Periodic minorants for the fluxonium potential 2φ² + 6 cos φ + 0.6 cos 2φ

A Josephson junction shunted by an inductor, at half a flux quantum, has H = 4n² + V in units of its charging energy, with V = 2φ² + 6 cos φ + 0.6 cos 2φ. Here n = −i d/dφ, and φ runs over the whole line. Bound the two lowest levels, E₀ and E₁.

Bounds, including those on π² and E₁ − E₀, are rounded outwards (lower ones down, upper ones up). Gaps come from the printed numbers.

Replacing the cosines by −6.6 leaves an oscillator of frequency √32, so E₀ ≥ −3.78 and E₁ ≥ 1.88. To do better, take a whole number M, put z = cos(φ/M), and keep the first J of the positive terms in φ² = M²[2(1 − z) + (1/3)(1 − z)² + (4/45)(1 − z)³ + …], for |φ| ≤ πM. Neumann cuts at ±πM only lower the levels, so in each parity the lesser of the inner level and the least V outside is a lower bound. With M = 2, V > 71.8 outside, as π² > 9.8, and J = 1 gives V ≥ 4.8z⁴ + 7.2z² − 16z + 10.6 inside. The inner problem's lowest even and odd states ψ have the sign of a factor G, so μₜ = ∫zᵗGψ dφ are moments of a positive measure (Handy and Bessis). Write (H − E)Gh(z) = GR, with primes for d/dz. Then ∫GRψ dφ = 0 is their recursion.
For E₀, with G = 1 and μ₀ = 1:
  R = (z² − 1)h″ + zh′ + (4.8z⁴ + 7.2z² − 16z + 10.6 − E)h
  4.8μₜ₊₄ + 7.2μₜ₊₂ − 16μₜ₊₁ + [0.2(5t² + 53) − E]μₜ − t(t − 1)μₜ₋₂ = 0
  μ₄ = (−53 + 5E + 80μ₁ − 36μ₂)/24
  μ₅ = (−58μ₁ + 5Eμ₁ + 80μ₂ − 36μ₃)/24
  μ₆ = (179 − 15E − 240μ₁ − 38μ₂ + 10Eμ₂ + 160μ₃)/48
At E = 5.9,
  h = −z⁴ − 0.6z³ + 1.5z² + 1.5z + 0.67
  h′ = −4z³ − 1.8z² + 3z + 1.5
  h″ = −12z² − 3.6z + 3
  R = −4.8z⁸ − 2.88z⁷ + 18.88z⁵ + 2.916z⁴ − 21.42z³ + 5.874z² + 1.43z + 0.149
R is positive for −1 < z < 1, with minimum 0.026 at z ≈ 0.740. As h > 0 too, the local energy E + R/h exceeds E, and E₀ > 5.9 (Barta).
For E₁, with G = sin(φ/4) and μ₀ = 1:
  R = (z² − 1)h″ + (2z + 1)h′ + (4.8z⁴ + 7.2z² − 16z + 10.85 − E)h
  4.8μₜ₊₄ + 7.2μₜ₊₂ − 16μₜ₊₁ + [0.05(20t² + 20t + 217) − E]μₜ + tμₜ₋₁ − t(t − 1)μₜ₋₂ = 0
  μ₄ = (−217 + 20E + 320μ₁ − 144μ₂)/96
  μ₅ = (−20 − 257μ₁ + 20Eμ₁ + 320μ₂ − 144μ₃)/96
  μ₆ = (731 − 60E − 1040μ₁ − 242μ₂ + 40Eμ₂ + 640μ₃)/192
At E = 7.82,
  h = −z⁶ − 100z⁵ − 100z⁴ + 70z³ + 296z² + 290z + 102.3
  h′ = −6z⁵ − 500z⁴ − 400z³ + 210z² + 592z + 290
  h″ = −30z⁴ − 2000z³ − 1200z² + 420z + 592
  R = −4.8z¹⁰ − 480z⁹ − 487.2z⁸ − 368z⁷ + 2255.77z⁶ + 187z⁵ − 1270.76z⁴ + 4.1z³ + 179.44z² − 6.1z + 7.969
R is positive for −1 < z < 1, with minimum 1.5 at z ≈ 0.612. Also h > 0, so E₁ > 7.82.

The table has the best bounds found for other M and J too, each with an exactly checked h. Diagonalization guides the choice of M, E and the highest moment, and the times leave out the lower orders run first. The gap is from E₀'s lower bound to its best upper bound, which is given below, relative to E₁ − E₀ ≈ 2.25.

M | J | highest moment in either parity | E₀ ≥ | E₁ ≥ | gap | seconds
2 | 1 | 12 | 6.05 | 7.87 | 0.14 | 0.2
2 | 2 | 16 | 6.313 | 8.48 | 0.020 | 0.3
3 | 1 | 20 | 6.23 | 8.30 | 0.057 | 0.4
3 | 3 | 24 | 6.3566 | 8.6066 | 5.1×10⁻⁴ | 0.7
4 | 4 | 32 | 6.357721 | 8.609935 | 8.5×10⁻⁶ | 2
5 | 8 | 40 | 6.3577386 | 8.609997465 | 7.1×10⁻⁷ | 3

For M = 3 and J = 3 the potential is 19.2z⁶ − 28.8z⁴ + 22.4z³ + 21.6z² − 70.8z + 43. Moments up to z⁸, z¹², z¹⁶, z²⁰ and z²⁴ give E₀ ≥ 4.9, 6.295, 6.3559, 6.3565 and 6.3566.

From above, a Gaussian of variance v, and φ times it, have the energies
  1/v + 2v + 6 exp(−0.5v) + 0.6 exp(−2v)
  3/v + 6v + 6(1 − v) exp(−0.5v) + 0.6(1 − 4v) exp(−2v)

oscillator states of each parity | v | E₀ ≤ | E₁ ≤
1 | 1.4 | 6.54 | 9.19
4 | 0.7 | 6.357823 | 8.61015
12 | 0.5 | 6.3577402 | 8.609997482
45 | 0.3 | 6.3577402 | 8.609997482

So the best bounds put the transition energy E₁ − E₀ in [2.25225726, 2.25225889].